Moment bounds for a linear trimer of e_g ions with eight electrons

The cluster has six orbitals and eight electrons, with model parameters in eV:
- ions A and C: orbitals z² and x²−y² at ε = 0; U = 5, J = 0.8
- ion B: orbitals z² and x²−y² at ε = −2; U = 5, J = 0.8
Each atom has Σ εᵢnᵢ + U Σ nᵢ↑nᵢ↓, plus Kanamori's (U − 5J/2)nᵢnⱼ − 2J Sᵢ·Sⱼ + J(c†ᵢ↑c†ᵢ↓cⱼ↓cⱼ↑ + h.c.) for each pair of its orbitals. The hopping −t Σσ (c†ᵢσ cⱼσ + h.c.) has t = 0.6 for A(z²)–B(z²) and B(z²)–C(z²); t = 0.15 for A(x²−y²)–B(x²−y²) and B(x²−y²)–C(x²−y²).

E(S) is this finite model's lowest energy with total spin S, measured from 18.6 eV, the rounded minimum without hopping. Do high-degree operators on single atoms or bilinears between atoms give the better lower bound?

Bounds are rounded outwards (lower ones down, upper ones up). Gaps and percentages come from the printed numbers, and those marked ≤ are rounded up.

Writing n(s) for n electrons with spin s, the interacting atoms have these lowest energies at and near their fillings:
- A and C: 1(1/2) at 0; 2(0) at 4.2; 2(1) at 2.6; 3(1/2) at 11; 4(0) at 22
- B: 2(0) at 0.2; 2(1) at −1.4; 3(1/2) at 5; 4(0) at 14

Without hopping, a lowest state has 2(1) on A, 3(1/2) on B and 3(1/2) on C, at 2.6 + 5 + 11. With it, numerical eigenvectors give E(0) ≤ −0.8508, E(1) ≤ −0.8127 and E(2) ≤ −0.6674. For certified lower bounds we minimize ⟨H⟩ over symmetric moments that make ⟨X†Y⟩ positive semidefinite for X and Y in one list for the whole cluster, in a state annihilated by Σnᵢ − 8, by the total Sᶻ − S and S⁺, and by operators that lead to an impossible sector. The list always has 1, c, c† and the bilinears within each atom.

One route adds the bilinears between atoms, which gives the D, Q and G conditions. The other makes each interacting atom's density matrix positive, and adds the spin-½ parts of its cubic operators c†cc and quintic ones c†c†ccc, with adjoints, in which just one orbital, a hopping one, appears an odd number of times. For example, with A's orbitals numbered in order, the commutator of c₁↑ with that atom's energy is 5n₁↓c₁↑ + 2.6n₂↑c₁↑ + 3.4n₂↓c₁↑ − 0.8S⁻₂c₁↓ + 0.8c†₁↓c₂↓c₂↑. Spin dressing adds Sᶻc↑ + S⁻c↓, with an ion's spin and another atom's hopping electron.

constraints | moments for each S | seconds | E(0) ≥ | E(1) ≥ | E(2) ≥ | gap/|E(0)|
atomic density matrices | 57, 114, 114 | 0.3 | −1.925 | −1.833 | −1.061 | 126%
those + cubic | 133, 266, 266 | 0.9 | −1.046 | −1.024 | −0.6717 | 23%
those + cubic + quintic | 305, 610, 610 | 2.7 | −1.027 | −1.001 | −0.6717 | 21%
DQG | 117, 274, 274 | 0.5 | −1.295 | −1.214 | −0.6675 | 52%
DQG + atomic density matrices | 123, 284, 284 | 1.2 | −0.975 | −0.8944 | −0.6675 | 15%
both routes | 347, 732, 732 | 4.5 | −0.9141 | −0.8578 | −0.6675 | 7.4%
both + spin dressing | 437, 930, 930 | 10 | −0.8871 | −0.8389 | −0.6675 | 4.3%

For the singlet, which hopping takes down to −0.851 eV, DQG leaves 2.5 times the gap that the atomic route does. The trial states put the triplet 38.1 meV above the singlet, and the table proves at least 11.9 meV. These are some uncertified optimal moments for S = 0, each rounded on its own, where a hop is Σσ (c†c + h.c.).

mean of | first row | with cubic | DQG | last row | trial state, symmetrized
electrons in A(z²) | 1.369 | 1.266 | 1.270 | 1.340 | 1.361
electrons in A(x²−y²) | 1.131 | 1.133 | 1.185 | 1.061 | 1.028
electrons in B(z²) | 1.263 | 1.354 | 1.182 | 1.308 | 1.279
electrons in B(x²−y²) | 1.737 | 1.847 | 1.908 | 1.891 | 1.943
spin squared on A | 1.375 | 1.467 | 1.381 | 1.475 | 1.500
spin squared on B | 0.750 | 0.610 | 0.659 | 0.559 | 0.537
hop A(z²)–B(z²) | 1.364 | 0.938 | 0.802 | 0.944 | 0.944
hop A(x²−y²)–B(x²−y²) | 0.956 | 0.541 | 0.239 | 0.385 | 0.266
spin product of A and B | −0.375 | −0.305 | −0.330 | −0.280 | −0.269

Scaling every hopping changes the comparison as follows.

S | factor | E(S) ≤ | with cubic | gap | DQG | gap
0 | 0.25 | −0.0916 | −0.1675 | 83% | −0.706 | 671%
0 | 0.5 | −0.2997 | −0.438 | 46% | −0.851 | 184%
0 | 2 | −2.2055 | −2.456 | 11% | −2.519 | 14%
0 | 4 | −5.4248 | −5.819 | 7.3% | −5.614 | 3.5%
1 | 0.25 | −0.0872 | −0.1573 | 80% | −0.697 | 699%
1 | 0.5 | −0.2855 | −0.423 | 48% | −0.818 | 187%
1 | 2 | −2.1337 | −2.383 | 12% | −2.366 | 11%
1 | 4 | −5.3255 | −5.557 | 4.3% | −5.3979 | 1.4%
2 | 0.25 | −0.075255 | −0.07589 | 0.84% | −0.075256 | ≤0.01%
2 | 0.5 | −0.24387 | −0.2458 | 0.79% | −0.24388 | ≤0.01%
2 | 2 | −1.60672 | −1.6131 | 0.40% | −1.60673 | ≤0.01%
2 | 4 | −3.59527 | −3.6046 | 0.26% | −3.59528 | ≤0.01%